Density-matrix conditions for a seven-site cluster with seven bonds in the Hubbard model

The seven sites have one orbital each, and the seven bonds are 1–2–3, 4–5–6, 1–3, 1–4 and 1–7. The Hamiltonian is H = −t Σ hᵢⱼ + U Σ nᵢ↑nᵢ↓, where hᵢⱼ = Σσ (c†ᵢσ cⱼσ + h.c.) hops along a bond. Here t = 1 and U = 12, so energies are in units of t.

We bound E₀, the lowest energy of this finite lattice model with nine electrons and any spin, by minimizing ⟨H⟩ under conditions that every two-electron density matrix obeys. The dual solutions are verified in interval arithmetic.

Bounds are rounded outwards (lower ones down, upper ones up). Gaps, gains and their percentages come from the printed numbers.

The one-electron levels are −2.389, −1.367, −0.394, 0, 1, 1.185 and 1.965, so nine free electrons leave an open shell, with one in the orbital at 1. The best determinant found, with Sᶻ = 3/2, gives E₀ ≤ 20.227 and a Lanczos vector of spin 1/2 over 735 determinants gives E₀ ≤ 19.662, a correlation energy of 0.565.

Averaged over spin rotations and the symmetry (2↔3), the one- and two-electron density matrices have 437 distinct entries, which fix ⟨H⟩ and are tied by ⟨Σnᵢ⟩ = 9 and ⟨c†c(Σnᵢ − 9)⟩ = 0. Condition D asks for ⟨A†A⟩ ≥ 0 for every combination A of products cc, which gives blocks of 28 singlet and 21 triplet pairs. Alone, it lets all 36 electron pairs take the ground state of two electrons with the one-body terms divided by 8. That energy is at least −0.4765 for a singlet and −0.4696 for a triplet, so E₀ ≥ 36×(−0.4765) = −17.1540. This puts 6.73 electrons in one orbital.

Q does the same for c†c†, and G for c†c less a constant, with 49 charge and 49 spin operators. T1 and T2 ask for ⟨A†A + AA†⟩ ≥ 0 with A made of ccc or of c†cc, in which three-electron terms cancel; T2 has 343 spin-½ and 147 spin-3/2 operators. Symmetry splits the blocks further.

conditions | largest block | seconds | E₀ ≥ | gap/correlation energy
DQ | 22 | 0.1 | 18.348 | 233%
DG | 37 | 0.3 | 13.781 | 1041%
DQG | 37 | 0.3 | 19.261 | 71%
DQG + T1 | 76 | 0.8 | 19.424 | 42%
DQG + T2 terms within a bond | 39 | 0.3 | 19.382 | 50%
DQG + T2 terms on any two sites | 99 | 0.7 | 19.500 | 29%
DQG + T1 + T2 | 234 | 4.6 | 19.607 | 9.7%
DQG at Sᶻ = ½, without the spin average | 73 | 1.6 | 19.316 | 61%

The optima found violate the missing conditions by these lowest eigenvalues, for A with a unit vector of coefficients over distinct products of spin orbitals.

optimum | Q (singlet, triplet) | G (charge, spin) | T1 (spin ½, 3/2) | T2 (spin ½, 3/2)
D | −3.3, −3.3 | −12, −24 | −3.4, −3.4 | −24, −24
DQ | imposed | −0.20, −0.29 | −0.11, −0.085 | −0.34, −0.38
DG | −0.25, −0.10 | imposed | −0.18, ≥ 0 | −0.30, −0.18
DQG | imposed | imposed | −0.064, −0.011 | −0.089, −0.053
DQG + T1 | imposed | imposed | imposed | −0.051, −0.046

A most violated T2 operator at the DQG optimum has 4%, 64% and 32% of its weight on one, two and three sites. Of the 0.346 that T1 and T2 gain together, T1 alone brings 47% and T2 within bonds 35%. Taking one block out of DQG lowers its unrounded bound by 5.319 for Q's singlets, 0.280 for G's spin block, 0.101 for D's singlets, 0.041 for G's charge block and 0.025 for Q's triplets, and by under 0.001 for D's triplets. Some of the uncertified optimal moments compare with the symmetry-averaged trial state's as follows.

moment | DQ | DQG | all five | trial state
⟨n₁⟩ | 1.264 | 1.322 | 1.320 | 1.325
⟨n₂⟩ | 1.257 | 1.281 | 1.282 | 1.284
⟨n₄⟩ | 1.315 | 1.298 | 1.312 | 1.325
⟨n₅⟩ | 1.274 | 1.326 | 1.368 | 1.370
⟨n₆⟩ | 1.304 | 1.263 | 1.266 | 1.259
⟨n₁↑n₁↓⟩ | 0.271 | 0.336 | 0.338 | 0.342
⟨n₂↑n₂↓⟩ | 0.258 | 0.282 | 0.283 | 0.285
⟨n₄↑n₄↓⟩ | 0.317 | 0.302 | 0.318 | 0.331
⟨n₅↑n₅↓⟩ | 0.278 | 0.333 | 0.380 | 0.382
⟨n₆↑n₆↓⟩ | 0.305 | 0.265 | 0.270 | 0.263
⟨h₁₂⟩ | 0.600 | 0.575 | 0.640 | 0.640
⟨h₁₄⟩ | 0.789 | 0.712 | 0.588 | 0.525
⟨h₁₇⟩ | 1.063 | 0.829 | 0.753 | 0.743
⟨h₂₃⟩ | 0.731 | 0.683 | 0.571 | 0.568
⟨h₄₅⟩ | 0.963 | 0.842 | 0.860 | 0.882
⟨S₁·S₂⟩ | −0.067 | −0.024 | −0.013 | −0.005
⟨S₁·S₄⟩ | −0.223 | −0.150 | −0.099 | −0.076
⟨S₁·S₇⟩ | −0.425 | −0.248 | −0.274 | −0.283
⟨S₂·S₃⟩ | −0.108 | −0.009 | 0.097 | 0.107
natural occupation 4 | 1.829 | 1.622 | 1.520 | 1.507
natural occupation 5 | 0.892 | 0.939 | 0.997 | 1.000
natural occupation 6 | 0.491 | 0.683 | 0.627 | 0.582

As U varies, the first three rungs give these lower bounds.

U | best determinant | trial spin | E₀ ≤ | DQ | DG | DQG | last gap/correlation energy
−4 | −19.783 | 1/2 | −20.490 | −49.197 | −21.943 | −21.637 | 162%
1 | −4.468 | 1/2 | −4.548 | −4.690 | −4.643 | −4.561 | 16%
2 | −1.680 | 1/2 | −1.980 | −2.345 | −2.313 | −2.027 | 16%
4 | 3.396 | 1/2 | 2.749 | 2.003 | 1.614 | 2.597 | 23%
8 | 12.080 | 1/2 | 11.396 | 10.252 | 8.031 | 11.079 | 46%
16 | 28.244 | 1/2 | 27.801 | 26.398 | 19.277 | 27.354 | 101%